Local energies for the spin-1/2 XXZ model on a graph of six sites and eight bonds

The bonds ⟨ij⟩ are 1–2, 2–3, 2–4, 3–5, 3–6, 4–5, 4–6, 5–6. H = Σ J [Δ SᵢᶻSⱼᶻ − SᵢˣSⱼˣ − SᵢʸSⱼʸ], in the sector whose total Sᶻ is N below its maximum. Enclose the lowest eigenvalue E₀ for
  (a) N = 3; J = 4; Δ = 1
  (b) N = 3; J = 4; Δ = 4
  (c) N = 3; J = 16 on 5–6, 8 on 1–2, 2–3, 2–4 and 4 elsewhere; Δ = 0

Bounds are rounded outwards (lower ones down, upper ones up). Percentages come from the rounded numbers as printed.

(a) No off-diagonal element is positive, so by Perron–Frobenius some ground state is nonnegative and has every symmetry. Up to the site permutations (3 4) and (5 6), and flipping all spins, the amplitudes (with their weights) are ψ₁ on ↓↓↓↑↑↑ (4), ψ₂ on ↓↓↑↑↓↑ (4), ψ₃ on ↓↑↓↓↑↑ (2), ψ₄ on ↓↑↓↑↓↑ (8), ψ₅ on ↓↑↑↑↓↓ (2). The weight w counts the configurations that share an amplitude. H is symmetric for the squared norm Σ wψ², and ⟨H⟩ = Σ wψ(Hψ)/Σ wψ². On the amplitudes, H acts as
  (Hψ)₁ = 2ψ₁ − 4ψ₂ − 2ψ₃
  (Hψ)₂ = −4ψ₁ − 4ψ₂ − 4ψ₄
  (Hψ)₃ = −4ψ₁ − 6ψ₃ − 8ψ₄ − 2ψ₅
  (Hψ)₄ = −2ψ₂ − 2ψ₃ − 6ψ₄ − 2ψ₅
  (Hψ)₅ = −2ψ₃ − 8ψ₄ − 2ψ₅
The row sums are −4, −12, −20, −12, −12, so E₀ ≥ −20 (Gershgorin).

For any positive ψ, the lowest level is a weighted average of the entry-by-entry ratios Hψ/ψ, as the overlap of ψ with that nonnegative ground state shows. So the least ratio is a lower bound (Barta), while ⟨H⟩ is an upper bound. ψ = (2, 3, 5, 3, 3) gives Hψ = (−18, −32, −68, −40, −40), with ratios of about −9, −10.67, −13.6, −13.33, −13.33. The least gives E₀ ≥ −68/5 = −13.6, and ⟨H⟩ = (−144 − 384 − 680 − 960 − 240)/(16 + 36 + 50 + 72 + 18) = −301/24 ≤ −12.5416.

ψ = (5, 8, 19, 11, 12) gives Hψ = (−60, −96, −246, −144, −150), with ratios of about −12, −12, −12.95, −13.09, −12.5. The least gives E₀ ≥ −144/11 ≥ −13.0910, and ⟨H⟩ = (−1200 − 3072 − 9348 − 12672 − 3600)/(100 + 256 + 722 + 968 + 288) = −4982/389 ≤ −12.8071.

ψ = (19, 30, 81, 47, 50) gives Hψ = (−244, −384, −1038, −604, −638), with ratios of about −12.84, −12.8, −12.81, −12.85, −12.76. The least gives E₀ ≥ −604/47 ≥ −12.8511, and ⟨H⟩ = (−18544 − 46080 − 168156 − 227104 − 63800)/(1444 + 3600 + 13122 + 17672 + 5000) ≤ −12.8234.

Hence −12.8511 ≤ E₀ ≤ −12.8234, a gap of 0.41% of the trial energy's depth below the best unsymmetrized configuration (at −6). Numerically (uncertified) E₀ ≈ −12.8235, so the lower bound has over 99% of the slack.

(b) Now
  (Hψ)₁ = 8ψ₁ − 4ψ₂ − 2ψ₃
  (Hψ)₂ = −4ψ₁ − 10ψ₂ − 4ψ₄
  (Hψ)₃ = −4ψ₁ − 24ψ₃ − 8ψ₄ − 2ψ₅
  (Hψ)₄ = −2ψ₂ − 2ψ₃ − 12ψ₄ − 2ψ₅
  (Hψ)₅ = −2ψ₃ − 8ψ₄ − 8ψ₅
The row sums are 2, −18, −38, −18, −18, so E₀ ≥ −38.

ψ = (1, 1, 5, 1, 1) gives Hψ = (−6, −18, −134, −26, −26), with ratios −6, −18, −26.8, −26, −26. The least gives E₀ ≥ −134/5 = −26.8, and ⟨H⟩ = (−24 − 72 − 1340 − 208 − 52)/(4 + 4 + 50 + 8 + 2) = −424/17 ≤ −24.9411.

ψ = (1, 1, 15, 3, 3) gives Hψ = (−26, −26, −394, −74, −78), with ratios of about −26, −26, −26.27, −24.67, −26. The least gives E₀ ≥ −394/15 ≥ −26.2667, and ⟨H⟩ = (−104 − 104 − 11820 − 1776 − 468)/(4 + 4 + 450 + 72 + 18) = −3568/137 ≤ −26.0437.

ψ = (6, 6, 89, 16, 17) gives Hψ = (−154, −148, −2322, −416, −442), with ratios of about −25.67, −24.67, −26.09, −26, −26. The least gives E₀ ≥ −2322/89 ≥ −26.0899, and ⟨H⟩ = (−3696 − 3552 − 413316 − 53248 − 15028)/(144 + 144 + 15842 + 2048 + 578) ≤ −26.0631.

Hence −26.0899 ≤ E₀ ≤ −26.0631, a gap of 1.3% of the trial energy's depth below the best unsymmetrized configuration (at −24). Numerically E₀ ≈ −26.0644, so the lower bound has 95% of the slack.

(c) Now
  (Hψ)₁ = −4ψ₂ − 4ψ₃
  (Hψ)₂ = −4ψ₁ − 8ψ₂ − 8ψ₄
  (Hψ)₃ = −8ψ₁ − 8ψ₄ − 4ψ₅
  (Hψ)₄ = −4ψ₂ − 2ψ₃ − 12ψ₄ − 2ψ₅
  (Hψ)₅ = −4ψ₃ − 8ψ₄
The row sums are −8, −20, −20, −20, −12, so E₀ ≥ −20.

ψ = (2, 5, 4, 5, 3) gives Hψ = (−36, −88, −68, −94, −56), with ratios of about −18, −17.6, −17, −18.8, −18.67. The least gives E₀ ≥ −94/5 = −18.8, and ⟨H⟩ = (−288 − 1760 − 544 − 3760 − 336)/(16 + 100 + 32 + 200 + 18) = −3344/183 ≤ −18.2732.

ψ = (5, 12, 10, 13, 8) gives Hψ = (−88, −220, −176, −240, −144), with ratios of about −17.6, −18.33, −17.6, −18.46, −18. The least gives E₀ ≥ −240/13 ≥ −18.4616, and ⟨H⟩ = (−1760 − 10560 − 3520 − 24960 − 2304)/(100 + 576 + 200 + 1352 + 128) ≤ −18.2954.

ψ = (31, 78, 62, 85, 51) gives Hψ = (−560, −1428, −1132, −1558, −928), with ratios of about −18.06, −18.31, −18.26, −18.33, −18.20. The least gives E₀ ≥ −1558/85 ≥ −18.3295, and ⟨H⟩ = (−69440 − 445536 − 140368 − 1059440 − 94656)/(3844 + 24336 + 7688 + 57800 + 5202) ≤ −18.3012.

Hence −18.3295 ≤ E₀ ≤ −18.3012, a gap of 0.15% of the trial energy's depth below the best unsymmetrized configuration (at 0). Numerically E₀ ≈ −18.3014, so the lower bound has over 99% of the slack.